Casimir bounds for a Heisenberg magnet on a graph of five sites and five bonds

Site i has spin sᵢ and spin vector Sᵢ (ħ = 1). Enclose the lowest eigenvalue E₀ of
  (a) H = 4S₁·S₂ + 4S₁·S₃ + 4S₂·S₄ + 4S₃·S₄ + 5S₄·S₅, with all spins 1/2
  (b) H = S₁·S₂ + S₁·S₃ + S₂·S₄ + S₃·S₄ + S₄·S₅, with spin 1/2 on sites 1, 2, 3 and 5; 1 on site 4
  (c) H = S₁·S₂ + S₁·S₃ + S₂·S₄ + S₃·S₄ + S₄·S₅, with spin 5/2 on sites 1, 2 and 3; 1/2 on sites 4 and 5
  (d) H = S₁·S₂ + S₁·S₃ + S₂·S₄ + S₃·S₄ + S₄·S₅, with all spins 1

Bounds are rounded outwards (lower ones down, upper ones up). Percentages come from the rounded numbers as printed.

(a) Giving each term its own lowest eigenvalue, E₀ ≥ −63/4. Larger blocks can do better, and the addition of angular momenta solves some of them.

If the spins of two groups of sites add up to p ≥ q, the scalar product of their spin vectors is at least −q(p + 1). Allowing stars (a site with some of its neighbours), write H as the sum of the left sides in
  S₄·S₅ ≥ −(1/2)·(3/2) = −3/4
  4S₁·(S₂ + S₃) ≥ −4·(1/2)·2 = −4
  4S₄·(S₂ + S₃ + S₅) ≥ −4·(1/2)·(5/2) = −5
The shared terms add up: 1 + 4 = 5 for S₄·S₅. So E₀ ≥ −39/4 = −9.75. Allowing bipartite blocks (two groups with every bond between them) gains nothing.

For an upper bound, take 2a − 2b + c, where a = (1,2)(3,4), b = (1,3)(4,5), c = (1,5)(2,3) are products of singlets (↑↓ − ↓↑)/√2, with the free spin up. Between two of them, Sᵢ·Sⱼ is −3/4 or 3/4 times the overlap if their bonds link i to j in an odd or even number of steps, and otherwise 0. So
  ⟨a|H|a⟩ = (3/4)(−4 − 4) = −6
  ⟨a|b⟩ = −1/4, ⟨a|H|b⟩ = (−3/16)(−4 − 4 − 4 − 4 − 5) = 63/16
  ⟨a|c⟩ = −1/4, ⟨a|H|c⟩ = (−3/16)(−4 + 4 + 4 − 4 + 5) = −15/16
  ⟨b|H|b⟩ = (3/4)(−4 − 5) = −27/4
  ⟨b|c⟩ = 1/4, ⟨b|H|c⟩ = (3/16)(4 − 4 + 4 − 4 − 5) = −15/16
  ⟨c|H|c⟩ = (3/4)(0) = 0
and ⟨H⟩ = [4·(−6) − 8·(63/16) + 4·(−15/16) + 4·(−27/4) − 4·(−15/16)]/[4 − 8·(−1/4) + 4·(−1/4) + 4 − 4·(1/4) + 1] = −55/6 ≤ −9.1666.

Hence −9.75 ≤ E₀ ≤ −9.1666, a gap of 6.4% of the trial energy's depth below the spectrum's mean (at 0). Numerically (uncertified) E₀ ≈ −9.2636, so the lower bound has 83% of the slack.

(b) Term by term, E₀ ≥ −9/2.

Allowing stars, write H as the sum of the left sides in
  S₁·(S₂ + S₃) ≥ −(1/2)·2 = −1
  S₄·(S₂ + S₃ + S₅) ≥ −1·(5/2) = −5/2
So E₀ ≥ −7/2 = −3.5. Allowing bipartite blocks gains nothing.

For an upper bound, take the state with
  S₂ + S₃ + S₅ (spin 3/2) and S₁ + S₄ (spin 3/2) coupled to spin 0, with scalar product −15/4
In a group of sites at its largest spin p, Sᵢ acts as sᵢ/p times the group's spin, and an inner bond gives sᵢsⱼ. This gives ⟨H⟩ = −5/12 − 5/12 − 5/6 − 5/6 − 5/6 = −10/3 ≤ −3.3333.

Hence −3.5 ≤ E₀ ≤ −3.3333, a gap of 5.0% of the trial energy's depth below the spectrum's mean (at 0). Numerically E₀ ≈ −3.4142, so the lower bound has 51% of the slack.

(c) Term by term, E₀ ≥ −87/4.

Allowing stars, write H as the sum of the left sides in
  S₁·(S₂ + S₃) ≥ −(5/2)·6 = −15
  S₄·(S₂ + S₃ + S₅) ≥ −(1/2)·(13/2) = −13/4
So E₀ ≥ −73/4 = −18.25. Allowing bipartite blocks gains nothing.

For an upper bound, take the state with
  S₁ + S₄ (spin 3) and S₂ + S₃ (spin 5) coupled to spin 2 up, with scalar product −18 and ⟨S₁ᶻ⟩ = −5/3, ⟨S₂ᶻ⟩ = ⟨S₃ᶻ⟩ = 2, ⟨S₄ᶻ⟩ = −1/3
  S₅ᶻ = 1/2
The moments follow from a rule: if spins p and q are coupled to total spin S with Sᶻ = S, the first has the mean z component [S(S+1) + p(p+1) − q(q+1)]/(2S + 2). A bond between separate factors of the state gives ⟨Sᵢᶻ⟩⟨Sⱼᶻ⟩. This gives ⟨H⟩ = −15/2 − 15/2 − 3/2 − 3/2 + (−1/3)·(1/2) = −109/6 ≤ −18.1666.

Hence −18.25 ≤ E₀ ≤ −18.1666, a gap of 0.46% of the trial energy's depth below the spectrum's mean (at 0). Numerically E₀ ≈ −18.2195, so the upper bound has 63% of the slack.

(d) Term by term, E₀ ≥ −10.

Allowing stars, write H as the sum of the left sides in
  S₁·(S₂ + S₃) ≥ −1·3 = −3
  S₄·(S₂ + S₃ + S₅) ≥ −1·4 = −4
So E₀ ≥ −7. Allowing bipartite blocks gains nothing.

For an upper bound, take the state with
  S₂ + S₃ + S₅ (spin 3) and S₁ + S₄ (spin 2) coupled to spin 1 up, with scalar product −8 and ⟨S₁ᶻ⟩ = ⟨S₄ᶻ⟩ = −1/2, ⟨S₂ᶻ⟩ = ⟨S₃ᶻ⟩ = ⟨S₅ᶻ⟩ = 2/3
This gives ⟨H⟩ = −4/3 − 4/3 − 4/3 − 4/3 − 4/3 = −20/3 ≤ −6.6666.

Hence −7 ≤ E₀ ≤ −6.6666, a gap of 5.0% of the trial energy's depth below the spectrum's mean (at 0). Numerically E₀ ≈ −6.8709, so the upper bound has 61% of the slack.